Conditions for an energy difference from 2-RDM bounds: one N=N bond and one lone pair of isodiazene with its N1–N2 bond stretched to 1.35 Å

Isodiazene (H₂N₂, SMILES [NH2+]=[N-], with its heavy atoms numbered from the left), with its N1–N2 bond stretched from 1.19 to 1.35 Å. It lies in the yz plane. We keep 6 electrons in 5 localized RHF/6-31G* orbitals, and freeze the other 10. Filled in the mean field: 1 = σ(N1–N2), 2 = πx(N1–N2), 3 = py(N2). Empty: 4 = πx*(N1–N2), 5 = σ*(N1–N2).

H = Σ h_pq E_pq + ½ Σ (pq|rs)(E_pq E_rs − δ_qr E_ps), where E_pq = a_p†a_q + b_p†b_q, and a and b annihilate up and down electrons. Our bounds are for this finite model, defined by these rounded integrals, with h_pq = h_qp, (pq|rs) = (qp|rs) = (rs|pq) and all others zero. All energies are in millihartree.
h11 = −3915, h22 = −2904, h33 = −2871, h44 = −2834, h55 = −2794, h15 = 63, h24 = 94
(11|11) = 809, (11|22) = 568, (11|33) = 538, (11|44) = 557, (11|55) = 730, (22|22) = 561, (22|33) = 390, (22|44) = 460, (22|55) = 536, (33|33) = 660, (33|44) = 576, (33|55) = 572, (44|44) = 632, (44|55) = 594, (55|55) = 730
(12|12) = 59, (13|13) = 37, (14|14) = 23, (15|15) = 184, (23|23) = 8, (24|24) = 117, (25|25) = 28, (34|34) = 28, (35|35) = 32, (45|45) = 39
(11|15) = 24, (11|24) = 10, (22|15) = 80, (22|24) = 83, (33|15) = −127, (33|24) = −107, (44|15) = −86, (44|24) = −85, (55|15) = −24, (55|24) = −16
(12|14) = −3, (12|25) = 20, (12|45) = 36, (13|35) = −28, (14|25) = 20, (14|45) = −16, (15|24) = 113, (23|34) = −13

Let Δ be the energy of the lowest triplet with 6 electrons less that of the lowest singlet with 6, which is a spin gap within these orbitals. The difference of two lower bounds only estimates Δ. A rigorous window takes each lower bound against the other state's upper bound, so its width is the sum of the two gaps. Which conditions narrow it? The variational 2-RDM (two-electron reduced density matrix) lower bound, or bootstrap, is a semidefinite program. Its unknowns are the one- and two-body moments (expectation values), and it minimizes ⟨H⟩ under conditions that the true state meets. The moments that it finds, the minimizer, need not be those of any state. They can be taken real, and averaged over spin rotations and the changes of orbitals' signs that leave H unchanged. For an open shell, averaging over rotations makes the program smaller but the bound weaker. We start with the sum rules ⟨N⟩ = 6, ⟨E_pq N⟩ = 6⟨E_pq⟩ and ⟨S²⟩ = 0 for the singlet, or ⟨N⟩ = 6, ⟨E_pq N⟩ = 6⟨E_pq⟩ and ⟨S²⟩ = 2 for the triplet, and with ⟨O†O⟩ ≥ 0 for every O that removes two electrons (the P condition), adds two (Q) or moves one (G). At each step we try further conditions, going on to larger ones, up to a limit, if none gains much. We shortlist them by their results, and from that list keep for both states the cheapest that narrows the window at least two thirds as much as the best. Where a cost differs between the states we give the larger.

For orbital 1, say, α1 = a1†a1, β1 = b1†b1, α1′ = 1 − α1, n1 = E11, m1 = 2 − n1, q1 = n1 − 1, S1 is its spin, and z1, s1 and d1 project on zero, single and double occupation. Numbers are computed in floating point unless they are called proved. Proved bounds are rounded outwards. Unproved energies and gains can be off by 1 in their last digit, as we round them so that they add up. Working uses the printed numbers, an expectation value given without working uses the unrounded moments, and a 0 may be a small number rounded.

The upper bounds come from trial states. Their main configurations are given as the number of electrons in each orbital, with their weights rounded down.
With 6 electrons, the lowest singlet eigenvector is at −11630.304, with 22200 94.6%, 20220 1.6%, 11211 1.2%, 22020 0.91%, 21210 0.86%, 02202 0.48%.
With 6 electrons, the lowest triplet eigenvector is at −11598.103, with 22110 98.1%, 11121 0.75%, 02112 0.58%, 12111 0.36%, 21120 0.15%, 20112 0.03%.
They put Δ at 32.201.

Step 1. P, Q and G leave gaps of 2.044 and 5.617. So the difference of the two lower bounds has an error of −3.573, and the window on Δ has width 7.661.

We look at the singlet. We show a few of the moments, rounded, in units of 10⁻⁴. We mostly pick ones that differ a lot from the trial state's, or that a test below depends on.
moment | meaning | trial state | minimizer
d5 | σ*(N1–N2) doubly occupied | 59 | 71
m2m3 | holes in πx(N1–N2) times holes in py(N2) | 3 | 75
n4n5 | electrons in πx*(N1–N2) times electrons in σ*(N1–N2) | 148 | 283
S2·S5 | spin correlation of πx(N1–N2) and σ*(N1–N2) | 26 | 54
S4·S5 | spin correlation of πx*(N1–N2) and σ*(N1–N2) | −37 | −83
E51² | a pair from σ(N1–N2) to σ*(N1–N2) | −1398 | −1471
E41E52 | electrons from σ(N1–N2) to πx*(N1–N2) and from πx(N1–N2) to σ*(N1–N2) | 432 | 189
Against the trial state, the minimizer changes the terms of H that move no electrons by +4.61. Among the others, it saves most on moving two electrons from σ(N1–N2) and πx(N1–N2) to πx*(N1–N2) and σ*(N1–N2) (−2.66), then a pair from σ(N1–N2) to σ*(N1–N2) (−1.35), then an electron from πx(N1–N2) to πx*(N1–N2) (−1.24).
With K = n4 + n5 electrons excited, ⟨K(K − 1)⟩/⟨K⟩ would be 1 for double excitations alone. It is 0.95 in the trial state and 1.15 in the minimizer, whose excitations come in larger bunches.

To find the numbered tests, we scan thousands of simple inequalities at the minimizer, and pick a few that it breaks, favouring short ones with a large estimated gain. For contrast, we sometimes add one that it meets.

(1) W = 3 S1·S5 + 2 S4·S5 vanishes unless σ*(N1–N2) has an unpaired electron. If only orbital 1 has one too, W ≥ −9/4, and if only 4 has, W ≥ −3/2. If both have, W is 5/4 in the quartet and −5/4 ± ½√7 in the doublets. So, rounding down, W ≥ −(21/8) s5.
⟨(21/8) s5 + 3 S1·S5 + 2 S4·S5⟩ = (21/8)(142) + 3(−86) + 2(−83) ≈ −51, which is impossible. The trial state gives 9.8.

We look at the triplet.
moment | meaning | trial state | minimizer
d5 | σ*(N1–N2) doubly occupied | 63 | 127
q3 | excess electrons in py(N2) | 0 | 90
s3 | py(N2) singly occupied | 10000 | 9909
E31E53 | electrons from σ(N1–N2) to py(N2) and from py(N2) to σ*(N1–N2) | 784 | 1219
E41E52 | electrons from σ(N1–N2) to πx*(N1–N2) and from πx(N1–N2) to σ*(N1–N2) | 355 | 166
Against the trial state, the minimizer changes the terms of H that move no electrons by +7.14. Among the others, it saves most on moving two electrons from σ(N1–N2) and πx(N1–N2) to πx*(N1–N2) and σ*(N1–N2) (−4.21), then an electron from σ(N1–N2) to σ*(N1–N2) (−3.65), then a pair from σ(N1–N2) to σ*(N1–N2) (−3.22).

Erdahl's T2 condition is ⟨O†O + OO†⟩ ≥ 0 for any sum O of products of a creator followed by two annihilators. The three-body terms cancel.
(2) This tests the amplitude for moving an electron from σ(N1–N2) to σ*(N1–N2) with the T2 operators u = b5†a1a5 and v = b3†a3a5, writing (u,v) for ⟨u†v + vu†⟩.
(u,u) = ⟨α1α5β5′ + α1′α5′β5⟩ = ⟨½ n5 − d5 + ⅔ S1·S5⟩ = ½(300) − 127 + ⅔(−57) = −15, which is already impossible
(v,v) = ⟨α3β3′α5 + α3′β3α5′⟩ = ⟨½ s3 + ⅔ S3·S5⟩ = ½(9909) + ⅔(41) ≈ 4982
(u,v) = ⟨−a3†b5†b3a1⟩ = ⟨−⅙ E51 − ⅙ E51q3 − ⅓ E31E53⟩ = −⅙(−415) − ⅙(16) − ⅓(1219) ≈ −340
For O = 19u + v, (O,O) = 361(−15) + 4982 + 38(−340) = −13353, which is impossible. The trial state gives 4157. Mixing in 13353/17510 ≈ 76% of the trial state would repair it, so alone it can close at most that much of the gap.

(3) The spin of σ(N1–N2) can couple to σ*(N1–N2) only while that holds one electron, and S1·S5 is −¾ in a singlet and ¼ in a triplet. So S1·S5 ≥ −¾ s5.
⟨¾ s5 + S1·S5⟩ = ¾(46) + (−57) = −22.5, which is impossible. The trial state gives 26.4.

(4) The spin of σ*(N1–N2) can't pair fully with σ(N1–N2) and πx(N1–N2) at once. They have spin j ≤ 1, and its product with a spin ½ is at least −(j + 1)/2. So S5·(S1 + S2) ≥ −s5.
⟨s5 + S1·S5 + S2·S5⟩ = 46 + (−57) + 22 = 11, so it holds. The trial state gives 67.

T1 is like T2, but for products of three annihilators. Braces limit O to some orbitals. Three sets in braces give the orbitals for each of O's three factors. Doublet or quartet limits O to that spin. We can ask that a few orbitals have a positive reduced density matrix, with only the electron numbers and spins that the other orbitals can complete. Its higher moments are new unknowns, shared with any other condition on those orbitals.
A condition's cost is its number of Lagrange multipliers: one for an equation or inequality, and r(r + 1)/2 for each spin block with r rows, which makes 1000 for P, Q and G. Its gain is the rise in the bound when we add it and solve again.
To search for good orbitals for a type of condition, we estimate the gains of many choices for one state, solve with up to three of the most promising, and list the best for that state. Other candidates may just take the orbitals of a numbered test. In all we solve with 15 conditions, and list 11.
condition | cost | singlet's gain | triplet's gain | error | width
(2) alone | 1 | 0.000 | 0.554 | −3.019 | 7.107
density matrix of {1,5} | 15 | 0.001 | 0.316 | −3.258 | 7.344
(3) for every choice of orbitals | 20 | 0.041 | 0.198 | −3.416 | 7.422
(4) for every choice of orbitals | 30 | 0.258 | 0.023 | −3.808 | 7.380
doublet T2 on {1,5}†{3}{1,5} | 36 | 0.000 | 1.932 | −1.641 | 5.729
T1 on {1,3,5} | 37 | 0.063 | 1.669 | −1.967 | 5.929
T2 on {3,4}†{1,5}{1,5} | 39 | 0.089 | 2.857 | −0.805 | 4.715
T2 on {2,4}†{2}{1,5} | 46 | 0.188 | 0.000 | −3.761 | 7.473
T2 on {3,5}†{5}{1,3} | 46 | 0.032 | 0.799 | −2.806 | 6.830
(1) for every choice of orbitals | 60 | 0.287 | 0.084 | −3.776 | 7.290
density matrix of {1,4,5} | 91 | 0.580 | 1.773 | −2.380 | 5.308
We keep T2 on {3,4}†{1,5}{1,5}, and the gaps become 1.955 and 2.760.

Step 2. The triplet has the larger gap.
moment | meaning | trial state | minimizer
q3 | excess electrons in py(N2) | 0 | 39
q4 | excess electrons in πx*(N1–N2) | 91 | 47
s3 | py(N2) singly occupied | 10000 | 9958
m1q3 | holes in σ(N1–N2) times excess electrons in py(N2) | 0 | 54
E51E42 | electrons from σ(N1–N2) to σ*(N1–N2) and from πx(N1–N2) to πx*(N1–N2) | −1183 | −1308

The negative eigenvalues of the whole T1 matrix, over spin orbitals, add up to −238 in those units, with most weight on products of the orbitals 445 (17%), 144 (12%), 135 (11%) and 155 (10%). Those of T2 add up to −1263, led by 2†15 (7%), 1†25 (6%), 1†15 (6%) and 4†45 (5%).

(5) X = m2 − q4, or 3 less the electrons in πx(N1–N2) and πx*(N1–N2), takes integer values, so X² ≥ X.
⟨X⟩ = ⟨m2 − q4⟩ = 139 − 47 = 92
⟨X²⟩ = ⟨1 + m2 + 2 z2 − s4 − 2 m2q4⟩ = 10000 + 139 + 2(14) − 9944 − 2(91) = 41
⟨½X(X − 1)⟩ = ½(41) − ½(92) = −25.5, which is impossible. The trial state gives 3.5.

(6) An odd number of electrons in σ(N1–N2) and σ*(N1–N2) leaves a net spin. With Y = m1 − 2 q3 − n5 + 1 and T = S1 + S5, Y + 2Tz is odd, so its square is at least 1, and averaging over rotations gives 3Y² + 4T² ≥ 3.
⟨Y²⟩ = ⟨5 + 3 m1 − 4 q3 − n5 + 2 z1 − 4 s3 + 2 d5 − 4 m1q3 − 2 m1n5 + 4 q3n5⟩ = 50000 + 3(238) − 4(39) − 291 + 2(60) − 4(9958) + 2(89) − 4(54) − 2(392) + 4(33) = 9865
⟨T²⟩ = ⟨¾ s1 + ¾ s5 + 2 S1·S5⟩ = ¾(118) + ¾(113) + 2(−62) ≈ 49
⟨3Y² + 4T² − 3⟩ = 3(9865) + 4(49) − 30000 = −209, which is impossible. The trial state gives 211.

T2′ extends T2 by letting each of its two squares add its own single annihilators, on any of the same orbitals, to O.
We solve with 16 conditions, and list 8.
condition | cost | singlet's gain | triplet's gain | error | width
(5) for every choice of orbitals | 10 | 0.000 | 0.196 | −0.609 | 4.519
density matrix of {2,4} | 15 | 0.000 | 0.178 | −0.627 | 4.537
(6) for every choice of orbitals | 30 | 0.000 | 0.049 | −0.756 | 4.666
doublet T2 on {2,4}†{3}{1,5} | 36 | 0.000 | 0.673 | −0.132 | 4.042
T1 on {1,5}{2,4}{2,4} | 39 | 0.043 | 0.659 | −0.189 | 4.013
T2 on {2,4}†{3}{1,5} | 46 | 0.000 | 0.673 | −0.132 | 4.042
T2′ on {4,5} | 81 | 0.000 | 0.007 | −0.798 | 4.708
doublet T2 on {1,2,4,5}†{5}{1,2} | 136 | 0.197 | 0.098 | −0.904 | 4.420
We keep doublet T2 on {2,4}†{3}{1,5}, and the gaps become 1.955 and 2.087.

Step 3. The triplet has the larger gap.
moment | meaning | trial state | minimizer
q3 | excess electrons in py(N2) | 0 | 36
s3 | py(N2) singly occupied | 10000 | 9962
s4 | πx*(N1–N2) singly occupied | 9909 | 9949
m1n5 | holes in σ(N1–N2) times electrons in σ*(N1–N2) | 349 | 382
E41E52 | electrons from σ(N1–N2) to πx*(N1–N2) and from πx(N1–N2) to σ*(N1–N2) | 355 | 224

(7) X = n5 − m1, the electrons in σ(N1–N2) and σ*(N1–N2) less 2, takes integer values, so X² ≥ X.
⟨X⟩ = ⟨n5 − m1⟩ = 286 − 230 = 56
⟨X²⟩ = ⟨m1 + n5 + 2 z1 + 2 d5 − 2 m1n5⟩ = 230 + 286 + 2(60) + 2(79) − 2(382) = 30
⟨½X(X − 1)⟩ = ½(30) − ½(56) = −13, which is impossible. The trial state gives 3.5.

(8) This tests the amplitude for moving two electrons from σ(N1–N2) and πx(N1–N2) to πx*(N1–N2) and σ*(N1–N2) with the T2 operators u = b1†a4b4, v = b5†a2b4 and w = b5†b2a4.
(u,u) = ⟨β1′α4β4 + β1α4′β4′⟩ = ⟨½ − ½ q4 − ½ s4 + ½ m1q4⟩ = 23
(v,v) = ⟨α2β4β5′ + α2′β4′β5⟩ = ⟨½ − ¼ m2 + ½ q4 − ¼ n5 − ¼ m2q4 + ¼ m2n5 − ¼ q4n5 − ⅓ S2·S4 + ⅓ S2·S5 − ⅓ S4·S5⟩ = 4930
(w,w) = ⟨β2α4β5′ + β2′α4′β5⟩ = ⟨½ − ¼ m2 + ½ q4 − ¼ n5 − ¼ m2q4 + ¼ m2n5 − ¼ q4n5 − ⅓ S2·S4 − ⅓ S2·S5 + ⅓ S4·S5⟩ = 4923
(u,v) = ⟨−a4†b5†b1a2⟩ = ⟨−⅙ E41E52 − ⅓ E51E42⟩ = 381
(u,w) = ⟨−b4†b5†b2b1⟩ = ⟨−⅙ E41E52 + ⅙ E51E42⟩ = −247
(v,w) = ⟨−a2†b4†b2a4⟩ = ⟨⅔ S2·S4⟩ = 1
For O = 15u − v + w, (O,O) = 225(23) + 4930 + 4923 − 30(381) + 30(−247) − 2(1) = −3814, which is impossible. The trial state gives 663. So alone it can close at most 3814/4477 ≈ 85% of the gap.

We solve with 22 conditions, and list 9.
condition | cost | singlet's gain | triplet's gain | error | width
(8) alone | 1 | 0.000 | 0.035 | −0.097 | 4.007
density matrix of {4,5} | 15 | 0.000 | 0.018 | −0.114 | 4.024
density matrix of {1,5} | 15 | 0.000 | 0.036 | −0.096 | 4.006
T1 on {1,2,5} | 37 | 0.092 | 0.045 | −0.179 | 3.905
T2 on {2,4}†{1,5}{1,5} | 39 | 0.019 | 0.208 | +0.057 | 3.815
T2′ on {4,5} | 81 | 0.000 | 0.000 | −0.132 | 4.042
T2 on {1,2,4,5}†{5}{1,2} | 172 | 0.355 | 0.043 | −0.444 | 3.644
T1 on {1,2,4,5} | 220 | 0.144 | 0.587 | +0.311 | 3.311
quartet T2 on {1,2,4,5} | 300 | 1.112 | 0.097 | −1.147 | 2.833
We keep quartet T2 on {1,2,4,5}, and the gaps become 0.843 and 1.990. The window is narrower, but the two errors cancel less well than before.

Step 4. The triplet has the larger gap.
moment | meaning | trial state | minimizer
m2 | holes in πx(N1–N2) | 98 | 141
q3 | excess electrons in py(N2) | 0 | 24
s3 | py(N2) singly occupied | 10000 | 9974
E51 | an electron from σ(N1–N2) to σ*(N1–N2) | −431 | −428
E41E52 | electrons from σ(N1–N2) to πx*(N1–N2) and from πx(N1–N2) to σ*(N1–N2) | 355 | 253

We solve with 12 conditions, and list 5.
condition | cost | singlet's gain | triplet's gain | error | width
doublet T2 on {2,4}†{1,5}{1,5} | 36 | 0.000 | 0.185 | −0.962 | 2.648
T2′ on {1,2} | 81 | 0.000 | 0.000 | −1.147 | 2.833
T1 on {1,2,4,5} | 220 | 0.000 | 0.492 | −0.655 | 2.341
T2 on {1,3,5}†{1,3}{2,4} | 378 | 0.020 | 0.040 | −1.127 | 2.773
density matrix of {1,2,4,5} | 475 | 0.775 | 1.815 | −0.107 | 0.243
We keep the density matrix of {1,2,4,5}, and the gaps become 0.068 and 0.175.

For comparison, P, Q and G would leave 0.941 and 1.623 with all of T1 at a cost of 875, or 0.098 and 0.169 with all of T2′ at a cost of 10455.

For the member of the multiplet with Sz = S, which S₊ annihilates, instead of the average over rotations, P, Q and G alone would cost 2795 and leave an energy gap of 0.260 for the triplet.

For the conditions that we kept, the Lagrange multipliers write H as a constant plus terms with nonnegative expectation values (a sum-of-squares certificate, too long to print). Rounding them and the trial states, checking in exact arithmetic and rounding the result outwards proves −11630.372 ≤ E(singlet) ≤ −11630.303 and −11598.279 ≤ E(triplet) ≤ −11598.103.
So 32.024 ≤ Δ ≤ 32.269.